3-state Potts model on the square lattice, with J₁, J₂, J₃, J₅ and J₆

The infinite square lattice consists of the integer points (x, y), with metric R² = x² + y². Each site has one of 3 colours s, and H = Σ J δ(sᵢ, sⱼ), counting each pair once, with couplings labelled by symmetry class.

class | R² | example | pairs per site
1 | 1 | (0,0) to (1,0) | 2
2 | 2 | (0,0) to (1,1) | 2
3 | 4 | (0,0) to (2,0) | 2
5 | 8 | (0,0) to (2,2) | 2
6 | 9 | (0,0) to (3,0) | 2

Bound the ground-state energy per site, E₀, for (J₁, J₂, J₃, J₅, J₆) = (−6, −3, 2, −2, 3), (−10, −5, 2, 1, 4) and (10, 8, 1, −4, −2).

With spatial averages P = ⟨δ(sᵢ, sⱼ)⟩, the energy per site is E = 2J₁P₁ + 2J₂P₂ + 2J₃P₃ + 2J₅P₅ + 2J₆P₆. An inequality that holds in every state of a small cluster can be averaged over all the cluster's symmetry images. That makes it a linear constraint on these moments in any configuration, periodic or not. Below, a, b, c, … are the values on a cluster's sites, in order, and brackets give the classes of their pairs. Each step adds a constraint that the last optimum violates, and minimizes E again. The steps were picked from a wider search, with the final certificate known.

For (−6, −3, 2, −2, 3), E = −12P₁ − 6P₂ + 4P₃ − 4P₅ + 6P₆. Term by term, E ≥ −22 at the moments (P₁, P₂, P₃, P₅, P₆) = (1, 1, 0, 1, 0).
On the straight row a (0,0), b (1,0), c (2,0) [ab, bc in class 1; ac in 3], weights 1, −1, 1 give ⟨Σ N²⟩ = 3 − 4P₁ + 2P₃ ≥ 1, or L₁ = 1 − 2P₁ + P₃ ≥ 0. Here N is the total weight of the sites of one colour, and 3 integers with a given sum have the least Σ N² when as equal as possible. It was −1 at the last optimum; now linear programming gives E ≥ −18 at (1, 1, 1, 1, 0).
On the straight row a (0,0), b (1,0), c (3,0) [ab in 1; bc in 3; ac in 6], weights 1, −1, 1 give ⟨Σ N²⟩ = 3 − 2P₁ − 2P₃ + 2P₆ ≥ 1, or L₂ = 1 − P₁ − P₃ + P₆ ≥ 0. It was −1; now E ≥ −50/3 at (2/3, 1, 1/3, 1, 0).
On (0,0), (2,0), (1,1) [ac, bc in 2; ab in 3], weights 1, 1, −1 give ⟨Σ N²⟩ = 3 − 4P₂ + 2P₃ ≥ 1, or L₃ = 1 − 2P₂ + P₃ ≥ 0. It was −2/3; now E ≥ −44/3 at (2/3, 2/3, 1/3, 1, 0).
On a (1,0), b (2,0), c (0,2), d (−2,0) [ab in 1; bc, cd in 5; da in 6], one of a = b, b = c, c = d, d ≠ a must fail. Their failure rates obey (1 − P₁) + 2(1 − P₅) + (P₆) ≥ 1, or L₄ = 2 − P₁ − 2P₅ + P₆ ≥ 0. It was −2/3; now E ≥ −40/3 at (2/3, 2/3, 1/3, 2/3, 0).
The certificate is E + 40/3 = (11/3)L₁ + (8/3)L₂ + 3L₃ + 2L₄ + (4/3)P₆, in which no term is negative. From above, a search of periodic cells suggests colour 1 where x − y ≡ 0, 1, 2 mod 6; otherwise colour 2 (6-site cell). Per cell 8 of 12, 8 of 12, 4 of 12, 8 of 12 and 0 of 12 pairs are alike, which matches the optimum, so E₀ = −40/3.
Relative to the ordering energy (a uniformly random configuration’s energy minus this one’s), −4 + 40/3 = 28/3, the gap went 93%, 50%, 36%, 14%, 0, and dropping one constraint reopens it to 39% (L₁), 29% (L₂), 21% (L₃) or 14% (L₄). For general couplings the multipliers are (J₂ + 2J₃ + J₅ − 2J₁)/3 on L₁, (J₅ − 2J₁ − 2J₂ − 4J₃)/3 on L₂, −J₂ on L₃, −J₅ on L₄ and (2J₁ + 2J₂ + 4J₃ + 2J₅ + 6J₆)/3 on P₆. Varying J₅ alone, the proof holds for −4 ≤ J₅ ≤ 0. Below −4 the structure is beaten by colour 1 everywhere, with moments (1, 1, 1, 1, 1). Above 0 it is beaten by colour 1 where x − y ≡ 0, 1, 2 mod 9; colour 2 for 3, 4, 5; otherwise colour 3 (9-site cell), with moments (2/3, 2/3, 1/3, 1/2, 0).

For (−10, −5, 2, 1, 4), E = −20P₁ − 10P₂ + 4P₃ + 2P₅ + 8P₆. With L₁ to L₄, E ≥ −56/3 at (2/3, 2/3, 1/3, 0, 0).
On (0,0), (1,1), (2,2) [ab, bc in 2; ac in 5], weights 1, −1, 1 give ⟨Σ N²⟩ = 3 − 4P₂ + 2P₅ ≥ 1, or L₅ = 1 − 2P₂ + P₅ ≥ 0. It was −1/3; now E ≥ −18 at (2/3, 2/3, 1/3, 1/3, 0).
On the centred square a (0,0), b (2,0), c (1,1), d (0,2), e (2,2) [ac, bc, cd, ce in 2; ab, ad, be, de in 3; ae, bd in 5], weights 1, 1, −2, 1, 1 give ⟨Σ N²⟩ = 8 − 16P₂ + 8P₃ + 4P₅ ≥ 1+1, or L₆ = 3 − 8P₂ + 4P₃ + 2P₅ ≥ 0. It was −1/3; now E ≥ −53/3 at (2/3, 2/3, 1/3, 1/2, 0).
The certificate is E + 53/3 = (19/3)L₁ + (22/3)L₂ + L₃ + L₆ + (2/3)P₆. Take colour 1 where x − y ≡ 0, 1, 2 mod 9; colour 2 for 3, 4, 5; otherwise colour 3 (9-site cell). Per cell 12 of 18, 12 of 18, 6 of 18, 9 of 18 and 0 of 18 pairs are alike, which matches the optimum, so E₀ = −53/3.
Relative to the ordering energy, −16/3 + 53/3 = 37/3, the gap went 8.1%, 2.7%, 0, and dropping one constraint reopens it to 51% (L₁), 39% (L₂), 0.68% (L₃) or 2.7% (L₆). As P₂ = 2/3 + (1/6)L₁ − (1/3)L₂ − (1/2)L₃ + (1/3)P₆, any configuration within ε of E₀ has 2/3 − (1/2)ε ≤ P₂ ≤ 2/3 + (1/2)ε.

For (10, 8, 1, −4, −2), E = 20P₁ + 16P₂ + 2P₃ − 8P₅ − 4P₆. With L₁ to L₆, E ≥ −12 at (0, 0, 0, 1, 1).
On the square a (0,0), b (1,0), c (0,1), d (1,1) [ab, ac, bd, cd in 1; ad, bc in 2], unit weights give ⟨Σ N²⟩ = 4 + 8P₁ + 4P₂ ≥ 4+1+1, or L₇ = −1 + 4P₁ + 2P₂ ≥ 0. It was −1; now E ≥ −7 at (1/4, 0, 0, 1, 1).
On a (−2,0), b (1,0), c (0,1), d (0,2) [cd in 1; bc in 2; ac, bd in a further class 4, with R² = 5; ad in 5; ab in 6], weights −1, 1, 1, 1 give ⟨Σ N²⟩ = 4 + 2P₁ + 2P₂ − 2P₅ − 2P₆ ≥ 1+1, or L₈ = 1 + P₁ + P₂ − P₅ − P₆ ≥ 0. It was −3/4; now E ≥ −4 at (1/4, 0, 0, 1, 1/4).
On the square a (0,−1), b (−1,0), c (1,0), d (0,1) [ab, ac, bd, cd in 2; ad, bc in 3], unit weights give ⟨Σ N²⟩ = 4 + 8P₂ + 4P₃ ≥ 4+1+1, or L₉ = −1 + 4P₂ + 2P₃ ≥ 0. It was −1; now E ≥ −3 at (1/8, 1/4, 0, 1, 3/8).
On the centred square a (0,−1), b (−1,0), c (0,0), d (1,0), e (0,1) [ac, bc, cd, ce in 1; ab, ad, be, de in 2; ae, bd in 3], unit weights give ⟨Σ N²⟩ = 5 + 8P₁ + 8P₂ + 4P₃ ≥ 4+4+1, or L₁₀ = −1 + 2P₁ + 2P₂ + P₃ ≥ 0. It was −1/4, but (1/4, 0, 1/2, 1, 1/4) still reaches −3.
On a (0,0), b (1,0), c (2,0), d (0,1), e (1,1), f (2,1), g (0,2), k (1,2), with [ab] for δ(a, b), add these lines, whose means follow the arrows:
  3([bc] + [be] + [cf] + [de] + [dg] + [ef] + [ek] + [gk]) + 2([ab] + [ad]) → 28P₁
  4[ae] + 3([bf] + [dk]) + 2([ce] + [eg]) + [bd] + [fk] → 16P₂
  [ac] + [ag] + [bk] + [df] → 4P₃
  −4[cg] → −4P₅
  2([af] + [ak]) − ([bg] + [cd] + [ck] + [fg]) → 0, in class 4
Over 3⁸ states the least sum is 6, so L₁₁ = −3 + 14P₁ + 8P₂ + 2P₃ − 2P₅ ≥ 0. It was −1/2; now E ≥ −5/2 at (1/4, 0, 3/4, 1, 1/4).
The certificate is E + 5/2 = (1/2)L₇ + 4L₈ + L₁₁ + 3P₂ + 2(1 − P₅). Take colour 1 at (0,0), (0,2); colour 2 at (0,1), (1,1), (0,3); otherwise colour 3, with periods (2,2), (2,−2) (8-site 2√2×2√2 cell). Per cell 4 of 16, 0 of 16, 12 of 16, 16 of 16 and 4 of 16 pairs are alike, which matches the optimum, so E₀ = −5/2.
Relative to the ordering energy, 26/3 + 5/2 = 67/6, the gap went 85%, 40%, 13%, 4.5%, 4.5%, 0, and dropping one constraint reopens it to 0.64% (L₇), 27% (L₈) or 4.5% (L₁₁). The simpler choice of colour 1 where x − y ≡ 0 mod 3; colour 2 for 2; otherwise colour 3 (3-site cell) has moments (0, 1/2, 0, 1/2, 1), so the certificate's nonzero terms are P₂ = 1/2 and 1 − P₅ = 1/2, and it lies 3·(1/2) + 2·(1/2) = 5/2 above the lower bound.

The searches whose results were kept took 0.1 s, with candidate clusters and inequalities already listed.